Two electrons in a prolate quantum dot

Two electrons in a trap with frequencies 2.5, 2.5 and 1 have the relative Hamiltonian H = p² + ¼[6.25(x² + y²) + z²] + λ/r on ℝ³, in oscillator units, with λ = 14. E₁ ≤ E₂ ≤ … are its singlet levels that are odd in z, with angular momentum 1 about that axis.

Bounds, including ρ, are rounded outwards (lower ones down, upper ones up). Gaps come from the printed numbers.

At λ = 0, the levels (i + ½) + 2.5(j + 1), with i odd and j = 1, 3, …, begin with 6.5 at (1, 1), 8.5 at (3, 1), 10.5 at (5, 1), 11.5 at (1, 3), 12.5 at (7, 1), 13.5 at (3, 3), 14.5 at (9, 1), 15.5 at (5, 3) and 16.5 at (1, 5). The tangent 14/r ≥ 21/3.18 − 7r²/3.18³ takes 0.87072 off each squared trap frequency, leaving modes 0.35956 and 2.31933. So E₁ ≥ 11.781 from 6.60377 + 1.5 × 0.35956 + 2 × 2.31933 and E₂ ≥ 12.500 from 6.60377 + 3.5 × 0.35956 + 2 × 2.31933.

Trial functions are rᵏ Y(l, m = 1) exp(−0.4r²), with θ the angle from the z axis and |l| ≤ k ≤ D. H sends rᵏ to [l(l + 1) − k(k + 1)]rᵏ⁻² + λrᵏ⁻¹ + (1.6k + 2.4)rᵏ + (0.9225 − 1.3125 cos²θ)rᵏ⁺², and between l = 2, 4 and 6, cos²θ has diagonal 3/7, 37/77, 27/55 and couplings √(8/147) and √(280/4719).

Levels rise with λ, and if Eₙ₊₁ ≥ ρ, a state with mean η < ρ and variance σ² proves Eₙ ≥ η − σ²/(ρ − η). So start from E₉ ≥ 16.5, and raise λ while the Ritz value of E₈ (D = 28) stays under that.
λ | Ritz values just below η | η − σ²/(ρ − η) | from here on
2.75 | 12.74, 13.43, 14.55, 15.37 | 16.4298 − (2.2×10⁻⁵)/(16.5 − 16.4298) | E₈ ≥ 16.429
6 | 12.70, 14.09, 14.52, 15.74 | 16.3745 − 0.00024/(16.429 − 16.3745) | E₇ ≥ 16.37
7.5 | 11.55, 13.23, 14.66, 15.01 | 16.2760 − (1.7×10⁻⁵)/(16.37 − 16.2760) | E₆ ≥ 16.275
11.25 | 11.37, 12.93, 14.52, 15.99 | 16.2437 − (3.8×10⁻⁵)/(16.275 − 16.2437) | E₅ ≥ 16.242
11.75 | 11.55, 13.11, 14.69 | 16.1603 − (1.4×10⁻⁵)/(16.242 − 16.1603) | E₄ ≥ 16.16

At λ = 14, take ρ = 16.16. On the lowest three Ritz vectors, each negative eigenvalue μ of H − ρ against (H − ρ)² gives one of Lehmann's lower bounds ρ + 1/μ, from E₃ down. E₁'s gap is relative to its Coulomb shift 5.82.
D | functions | E₃ | E₂ | E₁ | σ² for E₁ | gap | time
4 | 4 | [12.87, 19.02] | ≤ 16.671 | ≤ 13.181 | 2.3 | – | 6 ms
6 | 9 | [13.20, 17.61] | [11.30, 15.09] | ≤ 12.613 | 1.2 | – | 7 ms
8 | 16 | [13.82, 16.67] | [12.24, 14.38] | ≤ 12.402 | 0.53 | – | 10 ms
12 | 36 | [14.10, 15.67] | [12.47, 13.93] | [12.16, 12.33] | 0.042 | 2.9% | 20 ms
16 | 64 | [15.14, 15.47] | [13.868, 13.885] | [12.31701, 12.31737] | 0.0012 | 0.0062% | 30 ms
24 | 144 | [15.44272, 15.44316] | [13.8824023, 13.8824083] | [12.317296977, 12.317297040] | 2.4×10⁻⁷ | 1.1×10⁻⁶% | 0.098 s
For E₁ alone, ρ = 12.500 would have served too. E₁'s trial state has weights 0.3763, 0.4100, 0.1647, 0.0404, 0.0074, 0.0011, 0.0001 in l = 2, 4, 6, 8, 10, 12, 14, and under 0.0001 in each other l.